Temple and Schur bounds for Fe₄ as a butterfly

All 4 sites are Fe³⁺ (s = 5/2). H = Σ J Sᵢ·Sⱼ over 5 bonds (model values, cm⁻¹):
J = 80 on 1–3
J = 60 on 1–2, 1–4, 2–3, 2–4
Bound E(S), the lowest energy of total spin S, and find the ground state's spin.

Bounds are rounded outwards (lower ones down, upper ones up), and the squared elements w and the terms of Schur's sum are rounded up. Errors and differences come from the printed numbers.

With S(…) summing spins, H is H₀ = 60 S₁·S(3,4) + 60 S(1,3,4)·S₂ plus V = 20 S₁·S₃. If S(3,4) and S(1,3,4) have spins a and b, H₀ has Kambe's levels ε = −30 a(a+1) + 30 S(S+1) − 525. Also 20 S₁·S₃ ≥ −20×(5/2)×(5/2 + 1) = −175.

By Weyl, a sector's nth level is at least its nth ε − 175; ρ is this bound for n = 2. Its first Kambe state has ⟨H⟩ = η ≥ E, where each bond of V adds J × projection factors × the dot product of the groups it joins. V's squared elements w to other states follow from 6j symbols, and only nonzero ones are listed. Temple gives E ≥ η − Σw/(ρ − η) if η < ρ. The Schur complement gives E ≥ L if L < ρ and Σ w/(ε − 175 − L) ≤ η − L.

S = 0, 6 multiplets: (a, b) = (5, 5/2) at ε = −1425, (4, 5/2) at −1125, (3, 5/2) at −885, (2, 5/2) at −705, …
  η = −1425 + 20×(1/2)×(−15) = −1575, and ρ = −1300.
  To (4, 5/2) at −1125: w = 20²×275/144 < 763.9
  Temple: E ≥ −1575 − 763.9/275 ≥ −1577.78.
  Schur: L = −1577.76 works, as 763.9/277.76 ≤ 2.751 ≤ 2.76.

S = 1, 15 multiplets: (a, b) = (5, 5/2) at ε = −1365, (5, 7/2) at −1365, (4, 3/2) at −1065, (4, 5/2) at −1065, …
  η = −1365 + 20×(1/2)×(−15) = −1515. The lowest ε is degenerate, so Weyl's E ≥ −1540 stands.

Diagonalization certifies −1577.19420 ≤ E(0) ≤ −1577.19419. Errors from that upper end, relative to η − E ≈ −1575 + 1577.19419 = 2.19419, with Schur and Ritz keeping the lowest Kambe states exactly:
  Weyl: ≥ −1600 (1039%)
  Temple: ≥ −1577.78 (27%)
  1 state: ≥ −1577.76 (26%), ≤ −1575 (100%)
  2 states: ≥ −1577.1996 (0.25%), ≤ −1577.169 (1.1%)
  3 states: ≥ −1577.19424 (<0.01%), ≤ −1577.19396 (0.010%)
Second-order perturbation theory, −1575 − 763.9/300 ≈ −1577.55, is too low by 16% of η − E.

For other spins Weyl gives E(2) ≥ −1420 from (5, 5/2), E(3) ≥ −1240 from (5, 5/2), E(4) ≥ −1000 from (5, 5/2), and no less for the rest. So S = 0 is lowest, by between −1540 + 1577.19419 = 37.19419 and −1515 + 1577.1942 = 62.1942 cm⁻¹.